Bounds on ground-state correlations in the Hubbard model on the tetramerized chain at n = 1

Spin-½ electrons move on an infinite one-dimensional lattice with sites A, B, C and D in each cell. Each cell's bonds, with the far end's cell offset in brackets, are of three types:
  α (in tetramers): A–B, C–D, with t = 1
  β (in tetramers): B–C, with t = 1
  γ (between tetramers): D–A(1), with t = 0.8
Each site has two bonds.

  H = −Σ_bonds t T_ij + Σ_sites (U/2) q_i²,

with T_ij = Σ_σ (c†_iσ c_jσ + h.c.) and q_i = n_i − 1. Here U = 8. There is n = 1 electron per site, and e is the ground-state energy per site. What can be proved about ⟨q(A0)²⟩ and ⟨T(B0,C0)⟩ and about other local means, in any ground state averaged over the translations and point symmetries of H? Sites are named by position, so B1 is site B of cell 1.

Bounds and proved ranges are rounded outwards (lower ends down, upper ends up), and a tiny safety margin can shift even round values. Percentages and ratios come from the printed numbers.

Averaging also over spin rotations and the particle–hole symmetry changes none of the means bounded here. The state's expectation values (moments) have the given density, and obey four more kinds of constraint. Minimizing and maximizing a mean over all symmetric moments that do so is a semidefinite program, whose dual certifies the range.

Positivity: ⟨O†O⟩ ≥ 0 for every O on one bond, and for all linear combinations of the following. Operators are taken from windows: those of radius 0 to 4, counted in bonds, around the sites D0 A1 hold 2, 4, 6, 8 and 10 sites. The largest supplies c_i; b_i. That of radius 3 supplies S_i; {n_i, n_i²}; c_i c_i; c†_i c_j; c_i c_j; q_i c_j; S_i c_j; c†_i c_j c_j. Here a pair i, j is a bond; b_iσ = (2n_i,−σ − 1)c_iσ; S is the spin. Adjoints and all spin components are included. Positivity is also imposed for all O on the sites B0 C0 D0 A1. These involve 832 moments and give e ≥ −0.3229.

Energy: a ground state lies below every trial state. Uncorrelated sites, filled at random so as to minimize just the on-site terms, have energy 0. A Hartree–Fock state (local spins up to 0.47, hardly any net spin) gives e ≤ −0.2242. Matrix-product states of bond dimension 16 and 40 give e ≤ −0.3055 and −0.3056. So the moments' energy is held below −0.3056.

Stationarity: ⟨[H, O]⟩ = 0 for every number-conserving O. A search among O of low degree gave 32 independent equations with no new moments, raising the bound to −0.3225. Of four simple examples, the three most violated without stationarity follow. We write P_ij = c†_i↑ c†_i↓ c_j↓ c_j↑ + h.c., X_ij = Σ_σ (c†_iσ c_jσ + h.c.)(n_i,−σ − ½), Y_ij = Σ_σ (c†_iσ c_jσ + h.c.)(n_i,−σ − n_j,−σ)², S_ij = ½ c†_i σ c_j + h.c. (σ being the Pauli matrices) and R_kij = c†_k↑ c†_k↓ (c_i↓ c_j↑ + c_j↓ c_i↑) + h.c.
O = Σ_σ (n_i,−σ − ½) c†_iσ c_jσ − h.c., with i = A1, j = D0, gives after merging equivalent terms
  −0.8 + 1.6⟨q(D0)²⟩ + ⟨X(A1,C0)⟩ − 0.8⟨q(D0) q(A1)⟩ + 3.2⟨S(D0)·S(A1)⟩ + 1.6⟨P(D0,A1)⟩ + 4⟨Y(D0,A1)⟩ − 0.5⟨q(A1) T(D0,B1)⟩ + 2⟨S(A1)·S(D0,B1)⟩ + ⟨R(A1,D0,B1)⟩ = 0.
From the best trial state's unrounded means these terms are about −0.800, 0.101, 0.037, 0.012, −0.555, 0.023, 1.213, 0.026, −0.109 and 0.052, which cancel to three decimals. Without stationarity, the moments found at the lowest and highest ⟨q(A0)²⟩ make it −0.84 and 0.96.
O = Σ_σ (n_i,−σ − ½) c†_iσ c_jσ − h.c., with i = A1, j = B1, gives after merging equivalent terms
  −1 + 2⟨q(A1)²⟩ − ⟨q(A1) q(B1)⟩ + 4⟨S(A1)·S(B1)⟩ + 2⟨P(A1,B1)⟩ + 4⟨Y(A1,B1)⟩ + ⟨X(A1,C1)⟩ − 0.4⟨q(A1) T(D0,B1)⟩ + 1.6⟨S(A1)·S(D0,B1)⟩ + 0.8⟨R(A1,D0,B1)⟩ = 0.
From the best trial state's unrounded means these terms are about −1.00, 0.13, 0.05, −2.32, 0.09, 3.07, 0.01, 0.02, −0.09 and 0.04, which cancel to two decimals. Without stationarity, the moments found at the lowest and highest ⟨q(A0)²⟩ make it −0.73 and 0.58.
O = Σ_σ (n_i,−σ − ½) c†_iσ c_jσ − h.c., with i = B1, j = A1, gives after merging equivalent terms
  −1 + 2⟨q(B1)²⟩ − ⟨q(A1) q(B1)⟩ + 4⟨S(A1)·S(B1)⟩ + 2⟨P(A1,B1)⟩ + 4⟨Y(A1,B1)⟩ + 0.8⟨X(B1,D0)⟩ − 0.5⟨q(B1) T(A1,C1)⟩ + 2⟨S(B1)·S(A1,C1)⟩ + ⟨R(B1,A1,C1)⟩ = 0.
From the best trial state's unrounded means these terms are about −1.00, 0.15, 0.05, −2.32, 0.09, 3.07, 0.004, 0.03, −0.14 and 0.07, which cancel to two decimals. Without stationarity, the moments found at the lowest and highest ⟨q(A0)²⟩ make it −0.68 and 0.49.

Stability: the state is a ground state of H − μN for some chemical potential μ, so ⟨O†[H − μN, O]⟩ ≥ 0. This is imposed for linear combinations of one-site operators from the window of radius 3. Particle–hole symmetry allows μ = 0, so they may add or remove particles. For Hermitian O it is the sum rule ⟨[O, [H, O]]⟩ ≥ 0:
  O = q(A1) gives ⟨T(A1,B1)⟩ + 0.8⟨T(D0,A1)⟩ ≥ 0.

The table has the proved ranges as constraints are added, and then as some are weakened again.
constraints | ⟨q(A0)²⟩ | ⟨T(B0,C0)⟩ | seconds
single bonds and energy | 0.0051 to 0.4051 | −0.543 to 1.968 | 0.1
positivity and energy | 0.0351 to 0.1086 | 0.267 to 0.962 | 4
+ stationarity | 0.0559 to 0.0831 | 0.348 to 0.803 | 4
+ stability | 0.0559 to 0.0831 | 0.348 to 0.803 | 5
all four, with the mean-field ceiling −0.2242 | 0.0265 to 0.1142 | 0.012 to 0.925 | 5
no energy ceiling | 0.0000 to 0.1164 | −0.001 to 0.939 | 4
no energy ceiling and no stability | 0.0000 to 1.0000 | −1.090 to 1.090 | 3
For ⟨q(A0)²⟩, stationarity narrows the range by 63%. With no ceiling it is 4.3 times as wide, and there stability cuts 88% of the range. For ⟨T(B0,C0)⟩, stationarity narrows the range by 35%. With no ceiling it is 2.1 times as wide, and there stability cuts 57% of the range.

With all constraints, the proved ranges are these, beside uncertified values.
mean | bonds apart | proved range | best trial state | mean field
⟨q(A0)²⟩ | 0 | 0.0559 to 0.0831 | 0.0632 | 0.0492
⟨q(B0)²⟩ | 0 | 0.067 to 0.094 | 0.074 | 0.060
⟨T(B0,C0)⟩ | 1 | 0.348 to 0.803 | 0.473 | 0.484
⟨T(D0,A1)⟩ | 1 | 0.249 to 0.673 | 0.332 | 0.388
⟨T(A0,B0)⟩ | 1 | 0.497 to 0.868 | 0.791 | 0.487
⟨S(D0)·S(A1)⟩ | 1 | −0.597 to −0.055 | −0.174 | −0.239
⟨S(A0)·S(B0)⟩ | 1 | −0.655 to −0.266 | −0.581 | −0.245
⟨S(B0)·S(C0)⟩ | 1 | −0.584 to −0.108 | −0.245 | −0.242
⟨S(A0)·S(C0)⟩ | 2 | 0.055 to 0.220 | 0.156 | 0.223
⟨S(C0)·S(A1)⟩ | 2 | 0.010 to 0.219 | 0.111 | 0.223
⟨q(A0) q(B0)⟩ | 1 | −0.052 to −0.027 | −0.046 | −0.030
⟨q(B0) q(C0)⟩ | 1 | −0.049 to −0.017 | −0.026 | −0.029
⟨q(D0) q(A1)⟩ | 1 | −0.036 to −0.009 | −0.014 | −0.019
⟨q(A0) q(C0)⟩ | 2 | −0.013 to 0.008 | −0.002 | −0.0004
⟨P(A0,B0)⟩ | 1 | 0.027 to 0.052 | 0.046 | 0.030
⟨P(B0,C0)⟩ | 1 | 0.017 to 0.049 | 0.026 | 0.029

The sign of the spin correlation is antiferromagnetic for ⟨S(D0)·S(A1)⟩, ⟨S(A0)·S(B0)⟩ and ⟨S(B0)·S(C0)⟩, and ferromagnetic for ⟨S(A0)·S(C0)⟩ and ⟨S(C0)·S(A1)⟩. The ranges exclude the mean-field value of ⟨q(A0)²⟩, ⟨q(B0)²⟩, ⟨T(A0,B0)⟩, ⟨S(A0)·S(B0)⟩, ⟨S(A0)·S(C0)⟩ and ⟨S(C0)·S(A1)⟩. The energy itself is known to 5.5% of the 0.3056 gained over the uncorrelated sites: −0.3225 ≤ e ≤ −0.3056.